Branching on symmetry in a 2-RDM bound: 8 electrons in 7 orbitals of malonaldehyde enol with its C3–C4 bond stretched to 2.65 Å

Malonaldehyde enol (C₃H₄O₂, SMILES O=C/C=C\O, with its heavy atoms numbered from the left), with its C3–C4 bond stretched from 1.34 to 2.65 Å. It lies in the xy plane. Bond lengths in Å: O1–C2 1.21; C2–C3 1.45; C3–H7 1.08. We keep 8 electrons in 7 delocalized RHF/6-31G* orbitals, named by their main parts, and freeze the other 30. Filled in the mean field: 1 = σ(C3–H7), 2 = sp(C4), 3 = πz(O1–C2) + πz(C2–C3), 4 = πz(O1–C2) − πz(C2–C3). Empty: 5 = p(C3), 6 = πz*(O1–C2–C3), 7 = σ*(C3–H7).

H = Σ h_pq E_pq + ½ Σ (pq|rs)(E_pq E_rs − δ_qr E_ps), where E_pq = a_p†a_q + b_p†b_q, and a and b annihilate up and down electrons. Our bounds are for this finite model, defined by these rounded integrals, with h_pq = h_qp, (pq|rs) = (qp|rs) = (rs|pq) and all others zero. Repulsion integrals under 12 were replaced by their mean field. All energies are in millihartree.
h11 = −3163, h22 = −2360, h33 = −2441, h44 = −2590, h55 = −2736, h66 = −2128, h77 = −2214, h12 = 89, h15 = −88, h17 = −261, h25 = −207, h27 = 44, h34 = 167, h36 = −28, h46 = 185, h57 = 83
(11|11) = 677, (11|22) = 247, (11|33) = 247, (11|44) = 412, (11|55) = 493, (11|66) = 293, (11|77) = 623, (22|22) = 591, (22|33) = 156, (22|44) = 227, (22|55) = 333, (22|66) = 181, (22|77) = 233, (33|33) = 514, (33|44) = 350, (33|55) = 257, (33|66) = 467, (33|77) = 253, (44|44) = 438, (44|55) = 423, (44|66) = 369, (44|77) = 403, (55|55) = 576, (55|66) = 310, (55|77) = 475, (66|66) = 512, (66|77) = 298, (77|77) = 637
(12|12) = 21, (14|14) = 38, (15|15) = 65, (16|16) = 12, (17|17) = 134, (25|25) = 58, (34|34) = 100, (36|36) = 111, (45|45) = 23, (46|46) = 79, (47|47) = 18, (57|57) = 45
(11|12) = −66, (11|17) = 32, (11|25) = 73, (11|34) = −82, (11|36) = 12, (11|46) = −98, (11|57) = 36, (22|12) = 50, (22|15) = 18, (22|17) = 23, (22|25) = −97, (22|34) = −38, (22|46) = −37, (22|57) = −18, (33|12) = −15, (33|17) = 26, (33|25) = 32, (33|34) = 98, (33|36) = 28, (33|46) = 84, (33|57) = −17, (44|12) = −22, (44|15) = 22, (44|17) = 76, (44|25) = 57, (44|27) = −22, (44|34) = −38, (44|36) = 26, (44|46) = −48, (44|57) = −22, (55|15) = 64, (55|17) = 90, (55|25) = 63, (55|27) = −23, (55|34) = −85, (55|46) = −97, (55|57) = −22, (66|12) = −15, (66|17) = 45, (66|25) = 39, (66|27) = −15, (66|34) = 26, (66|36) = −49, (66|46) = 46, (66|57) = −23, (77|12) = −64, (77|15) = −26, (77|25) = 74, (77|34) = −78, (77|46) = −89, (77|57) = 24
(12|15) = 19, (12|25) = −21, (13|14) = −13, (14|16) = −21, (14|45) = 12, (14|47) = 21, (14|67) = −12, (15|17) = 40, (15|34) = −12, (15|46) = −18, (16|47) = −12, (17|27) = −29, (17|34) = −26, (17|46) = −31, (17|57) = −40, (25|34) = −13, (25|46) = −15, (27|57) = 16, (34|36) = 55, (34|46) = 77, (36|46) = 15, (45|56) = −12

We want a narrow window on the energy E of the lowest singlet. Does symmetry help more than further positivity conditions? The variational 2-RDM (two-electron reduced density matrix) lower bound, or bootstrap, is a semidefinite program. Its unknowns are the one- and two-body moments (expectation values), and it minimizes ⟨H⟩ under conditions that the true state meets. The moments that it finds, the minimizer, need not be those of any state. They can be taken real, and averaged over spin rotations and the changes of orbitals' signs that leave H unchanged. We start with the sum rules ⟨N⟩ = 8, ⟨E_pq N⟩ = 8⟨E_pq⟩ and ⟨S²⟩ = 0, and with ⟨O†O⟩ ≥ 0 for every O that removes two electrons (the P condition), adds two (Q) or moves one (G). Our plan from the start is to branch on a symmetry. In the first step we compare that with some cheap conditions, and then we set a target for the gap. At each later step we try further conditions, going on to larger ones, up to a limit, if none gains much. We shortlist them by their results, and from that list keep the cheapest that meets the target, or else the cheapest that gains at least two thirds as much as the best.

For orbital 1, say, α1 = a1†a1, β1 = b1†b1, α1′ = 1 − α1, n1 = E11, m1 = 2 − n1, S1 is its spin, and z1, s1 and d1 project on zero, single and double occupation. A configuration lists the number of electrons in each orbital. The upper bound comes from a trial state, here the lowest singlet eigenvector, at −12694.443. Its main configurations, with their weights rounded down, are 2222000 95.3%, 2202020 1.0%, 2220200 0.95%, 2220020 0.70%, 0222002 0.46%, 0222200 0.24%. Numbers are computed in floating point unless they are called proved. Proved bounds are rounded outwards. Unproved energies and gains can be off by 1 in their last digit, as we round them so that they add up. Working uses the printed numbers, an expectation value given without working uses the unrounded moments, and a 0 may be a small number rounded.

Step 1. P, Q and G give −12703.716, which leaves a gap of 9.273. We show a few of the moments, rounded, in units of 10⁻⁴. We mostly pick ones that differ a lot from the trial state's, or that a test below depends on.
moment | meaning | trial state | minimizer
m4 | holes in orbital 4 | 399 | 890
n5 | electrons in p(C3) | 364 | 891
m1n5 | holes in σ(C3–H7) times electrons in p(C3) | 151 | 357
m1n7 | holes in σ(C3–H7) times electrons in σ*(C3–H7) | 254 | 369
S4·S5 | spin correlation of orbital 4 and p(C3) | 1 | −152
E63² | a pair from orbital 3 to πz*(O1–C2–C3) | −2008 | −2357
E64² | a pair from orbital 4 to πz*(O1–C2–C3) | −1665 | −2058
Against the trial state, the minimizer changes the terms of H that move no electrons by +15.99. Among the others, it saves most on moving a pair from orbital 3 to πz*(O1–C2–C3) (−3.87), then a pair from orbital 4 to πz*(O1–C2–C3) (−3.10), then an electron from orbital 3 to πz*(O1–C2–C3) (−3.03).
With K = n5 + n6 + n7 electrons excited, ⟨K(K − 1)⟩/⟨K⟩ would be 1 for double excitations alone. It is 1.04 in the trial state and 1.87 in the minimizer, whose excitations come in larger bunches.

To find the numbered tests, we scan thousands of simple inequalities at the minimizer, and pick a few that it breaks, favouring short ones with a large estimated gain. For contrast, we sometimes add one that it meets.

(1) An odd number of electrons in σ(C3–H7), p(C3) and σ*(C3–H7) leaves a net spin. With Y = m1 − n5 − n7 + 1 and T = S1 + S5 + S7, Y + 2Tz is odd, so its square is at least 1, and averaging over rotations gives 3Y² + 4T² ≥ 3.
⟨Y²⟩ = ⟨1 + 3 m1 − n5 − n7 + 2 z1 + 2 d5 + 2 d7 − 2 m1n5 − 2 m1n7 + 2 n5n7⟩ = 10000 + 3(256) − 891 − 199 + 2(118) + 2(280) + 2(87) − 2(357) − 2(369) + 2(128) = 9452
⟨T²⟩ = ⟨¾ s1 + ¾ s5 + ¾ s7 + 2 S1·S5 + 2 S1·S7 + 2 S5·S7⟩ = ¾(21) + ¾(331) + ¾(25) + 2(3) + 2(−4) + 2(−23) ≈ 235
⟨3Y² + 4T² − 3⟩ = 3(9452) + 4(235) − 30000 = −704, which is impossible. The trial state gives 43.

Erdahl's T1 condition is ⟨O†O + OO†⟩ ≥ 0 for any sum O of products of three annihilators. The three-body terms cancel. T2 is like T1, but for products of a creator followed by two annihilators. Braces limit O to some orbitals. Three sets in braces give the orbitals for each of O's three factors. Doublet or quartet limits O to that spin.
A condition's cost is its number of Lagrange multipliers: one for an equation or inequality, and r(r + 1)/2 for each spin block with r rows, which makes 3724 for P, Q and G. Its least eigenvalue is that of its matrix at the current minimizer, in the moments' units, with a row for each distinct product of operators. Its gain is the rise in the bound when we add it and solve again.
To search for good orbitals for a type of condition, we estimate the gains of many choices, solve with up to three of the most promising, and list the best. Other candidates may just take the orbitals of a numbered test. In all we solve with 9 conditions, and list 5.
condition | cost | least eigenvalue | gain
(1) for every choice of orbitals | 35 | – | 0.590
doublet T1 on {3,4,6} | 36 | −75 | 2.122
quartet T2 on {3,4,5,6} | 300 | −107 | 1.938
quartet T2 on {1,3,4,5,6}†{3,5,6}{4,5,6} | 465 | −110 | 2.191
T2 on {3,4,5,6}†{3,5}{3,6} | 484 | −82 | 1.014

Now consider symmetry. Every term of H changes the number of electrons in {3,4,6} by an even amount, so an eigenstate can be taken to have a definite parity there, which is that of the number of singly occupied orbitals.
{3,4,6} is even in the trial state, which requires four inequalities. The minimizer does worst on s3 − s4 + s6 ≥ 0, with ⟨s3 − s4 + s6⟩ = 72 − 219 + 37 = −110, which shows that it mixes in the other parity.

We can ask that a few orbitals have a positive reduced density matrix, with only the electron numbers and spins that the other orbitals can complete. Its higher moments are new unknowns, shared with any other condition on those orbitals.
We can add the density matrix of such a set with both parities, or branch: solve once with only its even states and once with only its odd ones, and take the lower of the two bounds.
orbitals | both parities | even | odd | gain
{3,4,6} | −12700.426 | −12699.896 | −12657.035 | 3.820
As planned, we branch on {3,4,6}, which gains more than the best of the conditions above, though we put a low cap on their cost. The density matrix with both parities already gives 3.290 of that gain. Adding all of T1 instead would gain 6.864 at a cost of 6958. The odd branch is already above the trial state, so only the even one needs more work, and its gap is 5.453. We set a target of 0.5. From now on, a density matrix keeps only the states that can occur in that branch.

Step 2.
moment | meaning | trial state | minimizer
n5 | electrons in p(C3) | 364 | 521
m1n5 | holes in σ(C3–H7) times electrons in p(C3) | 151 | 274
n5n6 | electrons in p(C3) times electrons in πz*(O1–C2–C3) | 47 | 249
E41E76 | electrons from σ(C3–H7) to orbital 4 and from πz*(O1–C2–C3) to σ*(C3–H7) | 112 | 228
E61E74 | electrons from σ(C3–H7) to πz*(O1–C2–C3) and from orbital 4 to σ*(C3–H7) | 82 | 652
⟨K(K − 1)⟩/⟨K⟩ is 1.77, against 1.04 in the trial state.

(2) Let T = S1 + S5 + S7, the spin of σ(C3–H7), p(C3) and σ*(C3–H7), and X = s5 − s1 − s7. If just 5 is singly occupied, X = 1 and a spin is left over, so T² ≥ ¾. Otherwise X ≤ 0. So T² ≥ ¾X.
⟨T² − ¾X⟩ = ⟨(3/2) s1 + (3/2) s7 + 2 S1·S5 + 2 S1·S7 + 2 S5·S7⟩ = (3/2)(19) + (3/2)(26) + 2(−6) + 2(−5) + 2(−15) = 15.5, so it holds. The trial state gives 40.

(3) An odd number of electrons in σ(C3–H7), p(C3) and σ*(C3–H7) leaves a net spin. With Y = m1 − n5 − n7 + 1 and T = S1 + 2 S2 + S5 + S7, Y + 2Tz is odd, so 3Y² + 4T² ≥ 3.
⟨Y²⟩ = ⟨1 + 3 m1 − n5 − n7 + 2 z1 + 2 d5 + 2 d7 − 2 m1n5 − 2 m1n7 + 2 n5n7⟩ = 10000 + 3(239) − 521 − 182 + 2(110) + 2(219) + 2(78) − 2(274) − 2(336) + 2(119) = 9846
⟨T²⟩ = ⟨¾ s1 + 3 s2 + ¾ s5 + ¾ s7 + 4 S1·S2 + 2 S1·S5 + 2 S1·S7 + 4 S2·S5 + 4 S2·S7 + 2 S5·S7⟩ = ¾(19) + 3(38) + ¾(83) + ¾(26) + 4(−2) + 2(−6) + 2(−5) + 4(−19) + 4(−6) + 2(−15) = 50
⟨3Y² + 4T² − 3⟩ = 3(9846) + 4(50) − 30000 = −262, which is impossible. The trial state gives 45. Mixing in 262/307 ≈ 85% of the trial state would repair it, so alone it can close at most that much of the gap.

(4) This tests the amplitude for moving two electrons from σ(C3–H7) and πz*(O1–C2–C3) to orbital 4 and σ*(C3–H7) with the T2 operators u = b1†a1a7, v = b1†a2a7 and w = b4†a1a6, writing (u,v) for ⟨u†v + vu†⟩.
(u,u) = ⟨α1β1′α7 + α1′β1α7′⟩ = ⟨½ m1 − z1 + ⅔ S1·S7⟩ = ½(239) − 110 + ⅔(−5) ≈ 6.2
(v,v) = ⟨β1′α2α7 + β1α2′α7′⟩ = ⟨½ m2 − ¼ m1m2 + ¼ m1n7 − ¼ m2n7 + ⅓ S1·S2 + ⅓ S1·S7 + ⅓ S2·S7⟩ = ½(130) − ¼(132) + ¼(336) − ¼(74) + ⅓(−2) + ⅓(−5) + ⅓(−6) ≈ 93
(w,w) = ⟨α1β4′α6 + α1′β4α6′⟩ = ⟨½ m1 − ¼ m1m4 − ¼ m1n6 + ¼ m4n6 + ⅓ S1·S4 + ⅓ S1·S6 + ⅓ S4·S6⟩ = ½(239) − ¼(146) − ¼(198) + ¼(439) + ⅓(−17) + ⅓(11) + ⅓(−28) ≈ 132
(u,v) = ⟨−a2†a1 + a2†a1β1′ + a2†a1α7⟩ = ⟨−½ E21 + ½ E21m1 + ⅙ E21n7 − ⅙ E71E27⟩ = −½(−12) + ½(8) + ⅙(58) − ⅙(−20) = 23
(u,w) = ⟨−a7†b4†b1a6⟩ = ⟨−⅓ E41E76 − ⅙ E71E46⟩ = −⅓(228) − ⅙(−140) ≈ −53
(v,w) = 0
For O = 4u − v + w, (O,O) = 16(6.2) + 93 + 132 − 8(23) + 8(−53) − 2(0) ≈ −284, which is impossible. The trial state gives 140. So alone it can close at most 284/424 ≈ 67% of the gap.

A density matrix has a row for each allowed state. Higher moments are chosen to make the least eigenvalue as large as possible, even where kept conditions share them.
We solve with 17 conditions, and list 10.
condition | cost | least eigenvalue | gain
(3) alone | 1 | – | 0.087
(4) alone | 1 | – | 0.410
(2) alone | 1 | – | 0.000
density matrix of {1,5,7} | 105 | −1.3 | 0.787
T2 on {1,7}†{1,7}{4,6} | 172 | −25 | 0.469
T2 on {1,4}†{1,2}{6,7} | 172 | −18 | 0.544
density matrices of {1,2,7} and {1,5,7} | 210 | −3.5 | 1.370
T1 on {1,2,5,7} | 220 | −22 | 0.854
quartet T2 on {1,2,5,7} | 300 | −35 | 1.538
quartet T2 on {1,3,4,5,6}†{3,5,6}{4,5,6} | 465 | −35 | 0.259
We keep the density matrices of {1,2,7} and {1,5,7}, and the gap falls to 4.083.

Step 3.
moment | meaning | trial state | minimizer
d7 | σ*(C3–H7) doubly occupied | 55 | 72
n5 | electrons in p(C3) | 364 | 503
m1n6 | holes in σ(C3–H7) times electrons in πz*(O1–C2–C3) | 35 | 196
E41E76 | electrons from σ(C3–H7) to orbital 4 and from πz*(O1–C2–C3) to σ*(C3–H7) | 112 | 218
E61E74 | electrons from σ(C3–H7) to πz*(O1–C2–C3) and from orbital 4 to σ*(C3–H7) | 82 | 660
⟨K(K − 1)⟩/⟨K⟩ is 1.72, against 1.04 in the trial state.

(5) This tests the amplitude for moving two electrons from σ(C3–H7) and πz*(O1–C2–C3) to orbital 4 and σ*(C3–H7) with the T2 operators u = b7†a1a7, v = b6†a4a7, w = b6†a1a6 and x = b1†a5a7.
(u,u) = ⟨α1α7β7′ + α1′α7′β7⟩ = ⟨½ n7 − d7 + ⅔ S1·S7⟩ = 11
(v,v) = ⟨α4β6′α7 + α4′β6α7′⟩ = ⟨½ n7 + ¼ m4n6 − ¼ m4n7 − ¼ n6n7 + ⅓ S4·S6 + ⅓ S4·S7 + ⅓ S6·S7⟩ = 106
(w,w) = ⟨α1α6β6′ + α1′α6′β6⟩ = ⟨½ n6 − d6 + ⅔ S1·S6⟩ = 35
(x,x) = ⟨β1′α5α7 + β1α5′α7′⟩ = ⟨1 − ½ m1 − ½ n5 − ½ n7 + ¼ m1n5 + ¼ m1n7 + ¼ n5n7 + ⅓ S1·S5 + ⅓ S1·S7 + ⅓ S5·S7⟩ = 9702
(u,v) = ⟨−a4†b7†b6a1⟩ = ⟨−⅓ E41E76 − ⅙ E71E46⟩ = −51
(u,w) = ⟨−a6†b7†b6a7⟩ = ⟨⅔ S6·S7⟩ = −7
(u,x) = ⟨−a5†b7†b1a1⟩ = ⟨−½ E51E71⟩ = 304
(v,w) = ⟨a4†a7†a6a1⟩ = ⟨⅙ E41E76 − ⅙ E71E46⟩ = 58
(v,x) = ⟨−a5†b6†b1a4⟩ = ⟨−⅙ E51E64 − ⅓ E61E54⟩ = 49
(w,x) = 0
For O = 20u + 11v − 7w − x, (O,O) = 400(11) + 121(106) + 49(35) + 9702 + 440(−51) − 280(−7) − 40(304) − 154(58) − 22(49) + 14(0) = −14007, which is impossible. The trial state gives 8761. So alone it can close at most 14007/22768 ≈ 62% of the gap.

T2′ extends T2 by letting each of its two squares add its own single annihilators, on any of the same orbitals, to O.
We solve with 21 conditions, and list 11.
condition | cost | least eigenvalue | gain
(5) alone | 1 | – | 0.435
(5) with any coefficients | 10 | −26 | 0.743
T2′ on {4,6}†{4}{1,7} | 146 | −31 | 0.216
T1 on {1,4}{5,7}{5,6,7} | 157 | −21 | 0.262
density matrices of {2,4,6} and {4,5,7} | 210 | −1.7 | 0.223
T1 on {1,4,5,7} | 220 | −16 | 0.183
quartet T2 on {1,2,5,7} | 300 | −15 | 0.476
T2 on {3,5,6,7}†{1,4}{6,7} | 664 | −24 | 0.591
density matrix of {1,4,6,7} | 861 | −1.1 | 1.509
T1 on {1,4,5,6,7} | 875 | −28 | 0.748
T2′ on {1,4,6}†{1,4}{1,5,6,7} | 1771 | −55 | 0.966
We keep the density matrix of {1,4,6,7}, and the gap falls to 2.574.

Step 4.
moment | meaning | trial state | minimizer
n5 | electrons in p(C3) | 364 | 458
z2 | sp(C4) empty | 26 | 36
n5n6 | electrons in p(C3) times electrons in πz*(O1–C2–C3) | 47 | 202
E52² | a pair from sp(C4) to p(C3) | −977 | −1146
E54E41 | electrons from orbital 4 to p(C3) and from σ(C3–H7) to orbital 4 | 4 | −33
Against the trial state, the minimizer changes the terms of H that move no electrons by +5.85. Among the others, it saves most on moving a pair from sp(C4) to p(C3) (−0.98), then a pair from orbital 4 to πz*(O1–C2–C3) (−0.77), then two electrons from σ(C3–H7) and orbital 4 to p(C3) and πz*(O1–C2–C3) (−0.72).
⟨K(K − 1)⟩/⟨K⟩ is 1.51, against 1.04 in the trial state.

(6) This tests the amplitude for moving an electron from σ(C3–H7) to p(C3) with the T2 operators u = b1†a1a5, v = b2†a2a5, w = b7†a5a7 and x = b4†a1a4.
(u,u) = ⟨α1β1′α5 + α1′β1α5′⟩ = ⟨½ m1 − z1 + ⅔ S1·S5⟩ = ½(230) − 98 + ⅔(−4) ≈ 14.3
(v,v) = ⟨α2β2′α5 + α2′β2α5′⟩ = ⟨½ m2 − z2 + ⅔ S2·S5⟩ = ½(112) − 36 + ⅔(−19) ≈ 7.3
(w,w) = ⟨α5α7β7′ + α5′α7′β7⟩ = ⟨½ n7 − d7 + ⅔ S5·S7⟩ = ½(163) − 61 + ⅔(−16) ≈ 9.8
(x,x) = ⟨α1α4β4′ + α1′α4′β4⟩ = ⟨½ m4 − z4 + ⅔ S1·S4⟩ = ½(482) − 211 + ⅔(−11) ≈ 22.7
(u,v) = ⟨−a1†b2†b1a2⟩ = ⟨⅔ S1·S2⟩ = ⅔(−11) ≈ −7.3
(u,w) = ⟨a1†b7†b1a7⟩ = ⟨−⅔ S1·S7⟩ = −⅔(−7) ≈ 4.7
(u,x) = ⟨−a5†b4†b1a4⟩ = ⟨⅙ E51m4 − ⅓ E54E41⟩ = ⅙(13) − ⅓(−33) ≈ 13.2
(v,w) = ⟨a2†b7†b2a7⟩ = ⟨−⅔ S2·S7⟩ = −⅔(−5) ≈ 3.3
(v,x) = 0
(w,x) = 0
For O = 4u + 4v − 3w − 2x, (O,O) = 16(14.3) + 16(7.3) + 9(9.8) + 4(22.7) + 32(−7.3) − 24(4.7) − 16(13.2) − 24(3.3) − 16(0) + 12(0) ≈ −112, which is impossible. The trial state gives 168.

A triangle inequality says that the probabilities of an occupation pattern on three spin orbitals and of its opposite have a nonnegative sum.
We solve with 15 conditions, and list 8.
condition | cost | least eigenvalue | gain
(6) with any coefficients | 10 | −2.7 | 0.029
T1 on {1,4,5,7} | 220 | −6.1 | 0.053
T2 on {3,4}†{5,6}{3,4,5} | 308 | −9.4 | 0.082
density matrices of {1,2,5}, {1,2,6}, {2,4,6} and {3,4,5} | 420 | −2.0 | 0.434
T2′ on {2,4,6}†{2,4}{4,6} | 423 | −24 | 0.154
density matrix of {1,2,5,7} | 462 | −1.3 | 0.858
all triangle inequalities | 728 | 2.8 | 0.000
T2 on {1,2,4,7}†{4,5}{1,2,7} | 1476 | −3.1 | 0.040
We keep the density matrix of {1,2,5,7}, and the gap falls to 1.716.

Step 5.
moment | meaning | trial state | minimizer
m2n6 | holes in sp(C4) times electrons in πz*(O1–C2–C3) | 23 | 109
m4n5 | holes in orbital 4 times electrons in p(C3) | 441 | 579
n5n6 | electrons in p(C3) times electrons in πz*(O1–C2–C3) | 47 | 179
E52² | a pair from sp(C4) to p(C3) | −977 | −1109
E64² | a pair from orbital 4 to πz*(O1–C2–C3) | −1665 | −1769
⟨K(K − 1)⟩/⟨K⟩ is 1.41, against 1.04 in the trial state.

We solve with 22 conditions, and list 12.
condition | cost | least eigenvalue | gain
T1 on {1,4,5,7} | 220 | −1.6 | 0.035
density matrices of {1,2,5}, {1,2,6}, {2,4,6} and {3,4,5} | 420 | −1.8 | 0.243
density matrices of {1,4,5}, {2,4,6}, {3,4,5} and {3,6,7} | 420 | −1.8 | 0.302
quartet T2 on {2,3,4,5,6} | 1275 | −23 | 0.269
T2′ on {2,3,4,6}†{2,6}{2,4,5} | 1695 | −25 | 0.193
T1 on {3,4,6}{2,4,5,6}{1,3,4,5,6} | 1730 | −22 | 0.162
T1 on {1,2,4,5}{1,2,3,4,6}{2,3,4,5,6} | 2556 | −40 | 0.348
T1 on {1,2,3,4,5,6} | 2695 | −40 | 0.413
quartet T2 on {2,3,4,5,6}†{1,3,4,5,6}{2,3,4,5,6} | 2850 | −25 | 0.504
T2′ on {1,2,3,5}†{2,4,5}{3,4,6} | 3768 | −14 | 0.160
quartet T2 on {2,3,4,5,6}†{1,3,4,5,6,7}{2,3,4,5,6,7} | 5565 | −27 | 0.653
all of T1 | 6958 | −44 | 0.730
We keep quartet T2 on {2,3,4,5,6}†{1,3,4,5,6}{2,3,4,5,6}, and the gap falls to 1.212.

Step 6.
moment | meaning | trial state | minimizer
m4 | holes in orbital 4 | 399 | 450
n5 | electrons in p(C3) | 364 | 421
m4n5 | holes in orbital 4 times electrons in p(C3) | 441 | 553
E64 | an electron from orbital 4 to πz*(O1–C2–C3) | 39 | 57
E54² | a pair from orbital 4 to p(C3) | −1951 | −2174
⟨K(K − 1)⟩/⟨K⟩ is 1.23, against 1.04 in the trial state.

We solve with 10 conditions, and list 8.
condition | cost | least eigenvalue | gain
density matrix of {1,3,4,6} | 259 | −0.35 | 0.266
T2 on {1,3,4,6}†{3,7}{1,3,4,6} | 2236 | −1.5 | 0.004
all of T1 | 6958 | −16 | 0.277
quartet T2 on {1,2,3,4,6,7}†{1,3,4,5,6,7}{2,3,4,5,6,7} | 8001 | −8.3 | 0.272
T2′ on {1,2,4,5}†{4,5,6}{1,2,3,4,5,6} | 8436 | −5.4 | 0.061
T2′ on {2,3,4,5,6,7}†{1,3,4}{1,2,3,4,6} | 11355 | −14 | 0.388
T2′ on {1,2,4,5,6,7} | 30201 | −17 | 0.510
all of T2 | 69874 | −22 | 1.104
We keep all of T2, and the gap falls to 0.108.

That meets the target. Without branching, the same additions and the density matrix of {3,4,6} with both parities would leave 0.119. For comparison, the even branch would leave 1.867 with all of T1 at a cost of 6958, or 0.122 with all of T2′ at a cost of 74781.

For the conditions that we kept, the Lagrange multipliers write H as a constant plus terms with nonnegative expectation values (a sum-of-squares certificate, too long to print). Rounding them and the trial state, checking in exact arithmetic and rounding the result outwards proves that the odd branch is at least −12657.035, and that −12694.552 ≤ E ≤ −12694.443.
Evaluating the certificate in the trial state shows where the remaining gap is, rounded so as to add up: 0.007 in Q, 0.010 in G, 0.005 in the density matrix of {3,4,6}, 0.004 in the density matrices of {1,2,7} and {1,5,7}, 0.001 in the density matrix of {1,4,6,7}, 0.008 in the density matrix of {1,2,5,7} and 0.073 in all of T2. The other conditions have under 0.001 each.